Lehmann's bounds on four ¹A₁ levels of He₅H⁹⁺ (pentagonal pyramid, R = 1.25 bohr)

Two electrons move in the continuum around fixed nuclei: H is the apex of a pentagonal pyramid with every edge R, and He(1), He(2), He(3), He(4) and He(5) go round its base, where R = 1.25. In atomic units Ĥ = h₁ + h₂ + 1/r₁₂, with h = −∇²/2 − 1/r_H − 2/r_He(1) − 2/r_He(2) − 2/r_He(3) − 2/r_He(4) − 2/r_He(5). Energies omit the nuclear repulsion, 5·2/1.25 + 5·4/1.25 + 5·4/2.0225 ≈ 33.889. The point group is C5v, with H at (0, 0, 0.60) and He(1) at (1.06, 0, −0.06) and the others placed by symmetry. In the sector ¹A₁ (totally symmetric), the levels are E₀ ≤ E₁ ≤ …, with each multiplet counted once. Enclose the lowest few together.

Energy bounds are rounded outwards (lower ones and ρ down, upper ones up), and certified gaps are rounded up. Heights above E₀ and their percentages come from the printed bounds.

The states of h below −4.05 are counted by the eigenvalues above 1 of its Birman–Schwinger kernel. Expanding that in 1710 Sturmians, with a bound on the rest, shows that eigenvalue number 15 is at most 0.958, so there are only 14: 4×a₁ + 3×e₁ + 2×e₂. Gaussian orbitals |i⟩ approximate those, and 2×a₁ + 2×e₁ + e₂ more allow for correlation. Bounds on their residuals prove h ≥ Σ eᵢ|i⟩⟨i| − 4.05(1 − P), where P projects on all 22. These are the main ones used below, with their radius about the centre of charge, their mean inverse distance from each kind of centre (which shows where they sit) and their e:

orbital | √⟨r²⟩ | ⟨1/r_H⟩ | ⟨1/r_He(1)⟩ | e
1a₁ | 0.955 | 1.18 | 0.98 | −9.276
1e₁ | 1.15 | 0.87 | 1.01 | −8.007
1e₂ | 1.30 | 0.76 | 1.02 | −6.499
2a₁ | 1.17 | 1.50 | 0.78 | −6.447
3a₁ | 1.4 | 0.88 | 0.80 | −5.652
4a₁ | 1.7 | 0.75 | 0.62 | −4.661

Without repulsion a configuration has its bare energy, the sum of its e. A state with an electron outside P is only known to lie above −9.276 − 4.05 = −13.326, a ceiling on every bound from these orbitals. Bazley's projection restores part of the repulsion: by Cauchy–Schwarz, 1/r₁₂ is at least the operator that is (Q r₁₂ Q)⁻¹ on a set Q of configurations and 0 elsewhere, so that replacement lowers every level.

Alone in Q, a configuration is lifted by 1/⟨r₁₂⟩, which is less than its true ⟨1/r₁₂⟩, while the others stay at their bare energies. The lowest few are:

sector | configuration | bare | ⟨r₁₂⟩ | bare + 1/⟨r₁₂⟩ | ⟨1/r₁₂⟩
¹A₁ | (1a₁)² | −9.276 − 9.276 = −18.552 | 1.245 | −17.75 | 1.03
¹A₁ | (1e₁)² | −8.007 − 8.007 = −16.014 | 1.446 | −15.32 | 1.03
¹A₁ | 1a₁ 2a₁ | −9.276 − 6.447 = −15.723 | 1.284 | −14.94 | 1.02
¹A₁ | 1a₁ 3a₁ | −9.276 − 5.652 = −14.928 | 1.468 | −14.25 | 0.958
¹A₁ | 1a₁ 4a₁ | −9.276 − 4.661 = −13.937 | 1.810 | −13.38 | 0.691
¹A₁ | (1e₂)² | −6.499 − 6.499 = −12.998 | 1.513 | −12.34 | 0.987
¹A₁ | (2a₁)² | −6.447 − 6.447 = −12.894 | 1.484 | −12.22 | 0.922

That projection supplies a ρ ≤ Eₙ. Take the lowest n Ritz functions ψ of K correlated Gaussians, with upper bounds λ and residuals r = (Ĥ − λ)ψ. If their matrix of (Ĥ − x)(Ĥ − ρ) has k negative eigenvalues, then at least k levels lie between x and ρ, so Eₙ₋ₖ > x. That is Lehmann's bound. Even with half its kinetic energy, h is certified to stay above −12. So with T the electrons' kinetic energy and any s > 0, Ĥ + c ≥ (T + s)/2 for c = 24 + s/2. Dividing the product by Ĥ + c gives a weighted bound, in which (ρ + c)μ takes the place of ‖r‖² when x is near λ, for a certified μ ≥ 2⟨r|(T + s)⁻¹|r⟩. For comparison, "one by one" estimates the gap from applying that to single functions from the top down, each taking as its ρ the better of the result for the level above and Bazley's bound on it.

¹A₁ has 6·7/2 (a₁⊗a₁) + 5·6/2 (e₁⊗e₁) + 3·4/2 (e₂⊗e₂) = 42 configurations. With Q made from the lowest orbitals:

orbitals | size of Q | E₀ ≥ | E₁ ≥ | E₂ ≥ | E₃ ≥ | E₄ ≥
1 | 1 | −17.749 | −16.014 | −15.723 | −14.928 | −13.937
3 | 2 | −17.702 | −15.723 | −15.244 | −14.928 | −13.937
5 | 3 | −17.696 | −15.723 | −15.193 | −14.928 | −13.937
6 | 5 | −17.686 | −15.202 | −14.928 | −14.895 | −13.937
9 | 10 | −17.664 | −15.184 | −14.866 | −14.172 | −13.937
14 | 19 | −17.653 | −15.162 | −14.860 | −14.159 | −13.361
17 | 28 | −17.643 | −15.151 | −14.856 | −14.097 | −13.355
22 | 42 | −17.637 | −15.141 | −14.847 | −14.093 | −13.330

Take n = 4, ρ = −13.33, s = 5 and c = 26.5. In brackets is each Ritz value's gap to its weighted lower bound, with both rounded outwards:

K | λ₀ | λ₁ | λ₂ | λ₃ | seconds
4 | −17.300 (3.272) | −14.691 (3.838) | −14.456 (3.827) | −13.714 (4.184) | 0.4
8 | −17.525 (1.327) | −14.964 (2.978) | −14.641 (1.698) | −13.814 (2.144) | 1.0
16 | −17.574 (0.168) | −15.021 (0.826) | −14.705 (0.860) | −13.966 (1.428) | 3.1
32 | −17.595 (0.042) | −15.053 (0.176) | −14.740 (0.193) | −14.014 (0.481) | 10
64 | −17.6004 (0.0087) | −15.063 (0.033) | −14.748 (0.052) | −14.025 (0.110) | 41
128 | −17.6014 (0.0018) | −15.0649 (0.0068) | −14.750 (0.012) | −14.027 (0.025) | 160

At K = 128, the certified gaps compare with the estimates from the matrix's diagonal alone:

level | ‖r‖²/(ρ − λ) | unweighted gap | μ(ρ + c)/(ρ − λ) | weighted gap | one by one
E₀ | 0.657/4.2714 ≈ 0.15 | 0.16 | 0.000546·13.17/4.2714 ≈ 0.0017 | 0.0018 | 0.0025
E₁ | 0.895/1.7349 ≈ 0.52 | 0.52 | 0.000891·13.17/1.7349 ≈ 0.0068 | 0.0068 | 0.036
E₂ | 0.815/1.420 ≈ 0.57 | 0.60 | 0.00118·13.17/1.420 ≈ 0.011 | 0.012 | 0.021
E₃ | 0.818/0.697 ≈ 1.2 | 1.2 | 0.00126·13.17/0.697 ≈ 0.024 | 0.025 | 0.024

level | leading configurations (uncertified) | best enclosure | height above E₀
E₀ | (1a₁)² 97% | [−17.6032, −17.6014] | —
E₁ | (1e₁)² 87%, 1a₁ 2a₁ 7% | [−15.0717, −15.0649] | [2.5297, 2.5383] (±0.17%)
E₂ | 1a₁ 2a₁ 90%, (1e₁)² 7% | [−14.762, −14.750] | [2.8394, 2.8532] (±0.24%)
E₃ | 1a₁ 3a₁ 95% | [−14.052, −14.027] | [3.5494, 3.5762] (±0.38%)